A lower bound from overlapping impurity models for a 12-site piece of the triangular lattice in the attractive Hubbard model

The sites, with one orbital each, lie on a triangular grid:

   1       2
 3   4   5   6   7   8
       9  10      11
        12

The 18 nearest-neighbour bonds are 3–4–5–6–7–8, 9–10, 1–3, 1–4, 2–5, 2–6, 4–9, 5–9, 5–10, 6–10, 7–11, 8–11, 9–12 and 10–12. The Hamiltonian is H = −t Σ hᵢⱼ + U Σ nᵢ↑nᵢ↓, where hᵢⱼ = Σσ (c†ᵢσ cⱼσ + h.c.) hops along a bond. Here t = 1 and U = −3, so energies are in units of t.

We bound E₀, the lowest energy of this finite lattice model with 13 electrons, by writing H as small impurity models plus free electrons.

Bounds are rounded outwards (lower ones down, upper ones up, after a tiny safety margin that can shift even round values). Gaps and their percentages come from the printed numbers.

The one-electron levels are −3.565, −2.216, −1.861, −1.222, −0.062, 0.491, 0.865, 1 (twice), 1.637, 1.870 and 2.062, so 13 free electrons leave an open shell, with one in the orbital at 0.865. The best determinant found gives −27.435 and a Lanczos vector of spin 1/2 over 731,808 determinants gives E₀ ≤ −28.655. The difference, 1.220, serves as the correlation energy.

Let P be the spin-summed density matrix of free electrons at a temperature τ. For τ = 1, the best of seven tried for single sites, the chemical potential is 0.45 and the occupations, each rounded from its full value, are 1.96, 1.87, 1.82, 1.68, 1.25, 0.98, 0.79, 0.73 (×2), 0.47, 0.39 and 0.33. In P, site i is tied to just one other orbital, its bath fᵢ ∝ Σ Pᵢⱼcⱼ over j ≠ i. Since −3n↑n↓ = −1.5(n − 1)² − 1.5(n − 1), we take from H, for each site, the two-orbital piece −1.5(nᵢ − 1)² − vΣσ(c†ᵢσfᵢσ + h.c.) + a(nᵢ − 1) + b(Σσ f†ᵢσfᵢσ − 1), with fᵢ normalized. What remains has no interaction, and the lowest energies of all the parts add up to a lower bound, although the fᵢ overlap. A piece's lowest energy is taken over all electron numbers. Below, fᵢ is row i of 100P, rounded and without its smallest entries, for the first of the equivalent sites; v, a and b are tuned; and the slack is the piece's mean in the symmetry-averaged trial state less its bound.

sites | fᵢ ∝ | v | a | b | energy ≥ | slack
1, 3 | 38c₃ + 34c₄ − 5c₉ − 4c₅ − 2c₁₀ | 0.58 | −0.31 | −0.32 | −2.1315 | 0.088
2 | 34c₆ + 33c₅ − 7c₉ − 7c₁₀ − 4c₁₂ − 3c₄ − 3c₇ | 0.5 | −0.39 | −0.17 | −2.0686 | 0.067
4 | 34c₁ + 34c₃ + 32c₉ + 31c₅ − 8c₁₀ − 6c₆ − 6c₁₂ − 3c₂ | 0.68 | −0.34 | −0.47 | −2.3185 | 0.161
5 | 33c₂ + 31c₄ + 29c₆ + 28c₉ + 26c₁₀ − 9c₁₂ − 4c₁ − 4c₃ − 4c₇ | 0.8 | −0.18 | −0.35 | −2.5370 | 0.149
6 | 35c₇ + 34c₂ + 31c₁₀ + 29c₅ − 10c₉ − 6c₄ − 5c₁₂ − 4c₈ − 4c₁₁ | 0.74 | −0.4 | −0.42 | −2.4096 | 0.154
7 | 35c₆ + 35c₈ + 35c₁₁ − 4c₅ − 3c₂ − 2c₉ − 2c₁₀ | 0.68 | −0.36 | −0.45 | −2.3106 | 0.209
8, 11 | 38c₁₁ + 35c₇ − 4c₆ | 0.58 | −0.3 | −0.34 | −2.1401 | 0.107
9 | 35c₁₂ + 32c₄ + 29c₁₀ + 28c₅ − 10c₆ − 7c₂ − 5c₁ − 5c₃ − 2c₇ | 0.65 | −0.15 | −0.27 | −2.2650 | 0.155
10 | 35c₁₂ + 31c₆ + 29c₉ + 26c₅ − 8c₄ − 7c₂ − 2c₁ − 2c₃ − 2c₇ | 0.57 | −0.28 | −0.34 | −2.1201 | 0.252
12 | 35c₉ + 35c₁₀ − 9c₅ − 6c₄ − 5c₆ − 4c₂ | 0.53 | −0.35 | −0.22 | −2.0719 | 0.085

The 12 pieces add up to at least −26.6445. H's one-body matrix less theirs has eigenvalues e = −0.644, 0.508, 0.563, 0.617, 0.624, 0.628 (twice), 0.632, 0.690, 0.920, 1.148 and 1.367, and the remainder is Σ e(n − 1) over those orbitals, plus (U/2)(13 − 12) = −1.5. With 13 electrons Σ e(n − 1) is at least −2.461, so E₀ ≥ −1.5 − 2.461 − 26.6445 = −30.6055. The 12 pieces' slacks add up to 1.622, which is 83% of the 1.9505 between this and the upper bound.

With P unrounded, τ sets how far the baths reach. A piece can also be a bond with its baths (orthogonalized to it and each other), any one-body terms and tuned shares of U. Each bound is found and verified in about 0.2 s for sites and 1.6 s for bonds, and gaps are shares of the correlation energy.

τ | neighbours' share of Σ Pᵢⱼ², i ≠ j | E₀ ≥ from 12 sites | gap | E₀ ≥ from 18 bonds | gap
0.1 | 80% | −31.627 | 244% | −30.027 | 112%
0.2 | 84% | −31.328 | 219% | −29.959 | 107%
0.3 | 86% | −31.134 | 203% | −29.914 | 103%
0.5 | 91% | −30.830 | 178% | −29.867 | 99%
0.7 | 94% | −30.642 | 163% | −29.849 | 98%
1 | 97% | −30.551 | 155% | −29.840 | 97%
2 | 99% | −30.561 | 156% | −29.871 | 100%

Without baths, the bounds and gaps are −35.505 (561%) for sites, −34.084 (445%) for bonds, −31.662 (246%) for triples and −30.769 (173%) for connected sets of four. At best, −29.840 ≤ E₀ ≤ −28.655. At other U, the best of those temperatures give:

U | best determinant | E₀ ≤ | τ | E₀ ≥ from sites | gap | τ | E₀ ≥ from bonds | gap
−0.5 | −17.8367 | −17.8807 | 0.2 | −18.1820 | 685% | 0.1 | −18.0225 | 322%
−1 | −19.685 | −19.856 | 0.5 | −20.519 | 388% | 0.1 | −20.198 | 200%
−2 | −23.436 | −24.087 | 0.7 | −25.402 | 202% | 0.3 | −24.876 | 121%
−4 | −31.958 | −33.513 | 2 | −35.919 | 155% | 2 | −35.046 | 99%
−8 | −53.281 | −54.853 | 2 | −58.870 | 256% | 2 | −57.730 | 183%